Lowest energy at 3/2 flux quanta per cell in a rectangular lattice with plane group pg

A spinless charge in the infinite plane has H = (−i∇ − A)² + V, with

V = 0.3 C₁ + 0.3 C₂ + 0.2 C₃
C₁ = sin x sin y
C₂ = sin x cos y
C₃ = sin 2x cos y

The coordinates are the phases bᵢ·r of the cell's reciprocal basis, so ∇² = ∂x² + 2∂y², with energies in units of ħ²b₁²/2m. Reciprocal vectors G = (h, j) have integer entries, and |G|² = h² + 2j². Lengths are in units of 1/b₁. The field B = curl A is uniform, and B times the cell's area is 2π × 3/2. Bound the bottom E₀ of the spectrum.

Bounds are rounded outwards (lower ones down, upper ones up) unless marked ≈, and the factors exp(−X/2) and √(1 − exp(−X)) below are rounded up. Percentages come from the printed numbers.

The cell's area is 4π²/√2, so B ≈ 0.3376186, and without V the Landau levels are (2n + 1)B. Term by term V ≥ −(0.3×1 + 0.3×1 + 0.2×1) = −0.8, and subdividing the cell proves V ≥ v = −0.506. Hence E₀ ≥ B + v ≥ −0.1684. By the diamagnetic inequality, E₀ is also at least its value with no field, which plane waves put above −0.0167. To mix the two, let K = (−i∇ − A)² ≥ B and write H = 0.8K + (0.2K + V). The bracket is at least the bottom of −0.2∇² + V, which plane waves put above −0.0819. So E₀ ≥ 0.8B − 0.0819 ≥ 0.1881, better than either.

Let P project on the lowest Landau level. It turns a wave exp(iG·r) into exp(−X/2) times a unitary, with X = |G|²/2B. These are the waves of V and V²:

wave | G² | sum of coefficients' sizes ≤ | X | exp(−X/2) ≤
C₁ | 3 | 1 | 4.44 | 0.109
C₂ | 3 | 1 | 4.44 | 0.109
C₃ | 6 | 1 | 8.89 | 0.012
C₄ = cos x | 1 | 1 | 1.481 | 0.477
C₅ = cos 2x | 4 | 1 | 5.92 | 0.052
C₆ = cos 2y | 8 | 1 | 11.8 | 0.003
C₇ = sin 2y | 8 | 1 | 11.8 | 0.003
C₈ = cos 3x | 9 | 1 | 13.3 | 0.002
C₉ = cos x cos 2y | 9 | 1 | 13.3 | 0.002
C₁₀ = cos x sin 2y | 9 | 1 | 13.3 | 0.002
C₁₂ = cos 2x sin 2y | 12 | 1 | 17.8 | 0.001
C₁₃ = cos 4x | 16 | 1 | 23.7 | 0.001
C₁₄ = cos 3x cos 2y | 17 | 1 | 25.2 | 0.001
C₁₅ = cos 3x sin 2y | 17 | 1 | 25.2 | 0.001
C₁₆ = cos 4x cos 2y | 24 | 1 | 35.5 | 0.001

So ‖PVP‖ ≤ 0.3×0.109 + 0.3×0.109 + 0.2×0.012 = 0.0678. Each wave leaks out of the level with amplitude √(1 − exp(−X)), so the squared coupling to higher levels is at most (0.3×0.995 + 0.3×0.995 + 0.2×1)² ≤ 0.6353. It's also at most ‖PV²P‖, and
V² = 0.055 + 0.03 C₄ − 0.045 C₅ + 0.01 C₆ + 0.045 C₇ − 0.03 C₈ + 0.03 C₉ + 0.03 C₁₀ − 0.045 C₁₂ − 0.01 C₁₃ − 0.03 C₁₄ − 0.03 C₁₅ − 0.01 C₁₆
makes that at most 0.055 + 0.03×0.477 + 0.045×0.052 + 0.01×0.003 + 0.045×0.003 + 0.03×0.002 + 0.03×0.002 + 0.03×0.002 + 0.045×0.001 + 0.01×0.001 + 0.03×0.001 + 0.03×0.001 + 0.01×0.001 ≤ 0.0722. The two blocks of H are at least B − 0.0678 ≥ 0.26981 and 3B + v ≥ 0.50685. The 2×2 matrix with that diagonal and squared coupling 0.0722 gives E₀ ≥ 0.0946, which is no improvement. From above, the level's Gaussian state damps each wave by exp(−X). Centred at (1/2, 7/6)π, where C₁ ≈ −0.50, C₂ ≈ −0.87 and C₃ ≈ 0, it gives E₀ ≤ 0.3328.

The unitaries for (1, 0) and (0, 1) commute up to exp(±2πi × 2/3), so they reduce to 3×3 clock and shift matrices, times phases exp(iθ₁) and exp(iθ₂). Now let P keep N levels. At each θ, Ritz's method gives an upper bound. Any E < (2N + 1)B + v is a lower one if no eigenvalue falls below it on subtracting [PV²P − (PVP)²]/[(2N + 1)B + v − E] (Schur). The best state's energy is stationary in θ, so a grid of half-spacing δ misses it by at most ½Σ|V(G)|(|h| + |j|)²δ² ≈ 1.75δ², an allowance that the lower bounds include.

N | (2N + 1)B + v | E₀ ≥ | E₀ ≤ | width/(B − E₀) | allowance for θ | time
1 | 0.51 | 0.1426 | 0.3061 | 321% | 0.00066 | 1.1 s
2 | 1.18 | 0.2461 | 0.3036 | 113% | 0.00066 | 1.6 s
4 | 2.53 | 0.2786 | 0.2982 | 38% | 7.3×10⁻⁵ | 3.3 s
8 | 5.23 | 0.2860 | 0.2885 | 4.9% | 8.1×10⁻⁶ | 8.6 s
20 | 13.34 | 0.286616 | 0.286630 | 0.027% | 8.1×10⁻⁶ | 23 s

So 0.286616 ≤ E₀ ≤ 0.286630, and the lattice lowers the energy by between 0.050988 and 0.051003. The lowest level's upper bound alone finds 62% of the proved 0.050988. At other fields:

flux quanta | B | E₀ | B − E₀
0 | 0 | [−0.0167, −0.0166] | [0.0166, 0.0167]
1 | 0.22508 | [0.1850, 0.1910] | [0.0340, 0.0401]
3/2 | 0.3376186 | [0.286616, 0.286630] | [0.050988, 0.051003]
4 | 0.90032 | [0.7550, 0.7551] | [0.1452, 0.1454]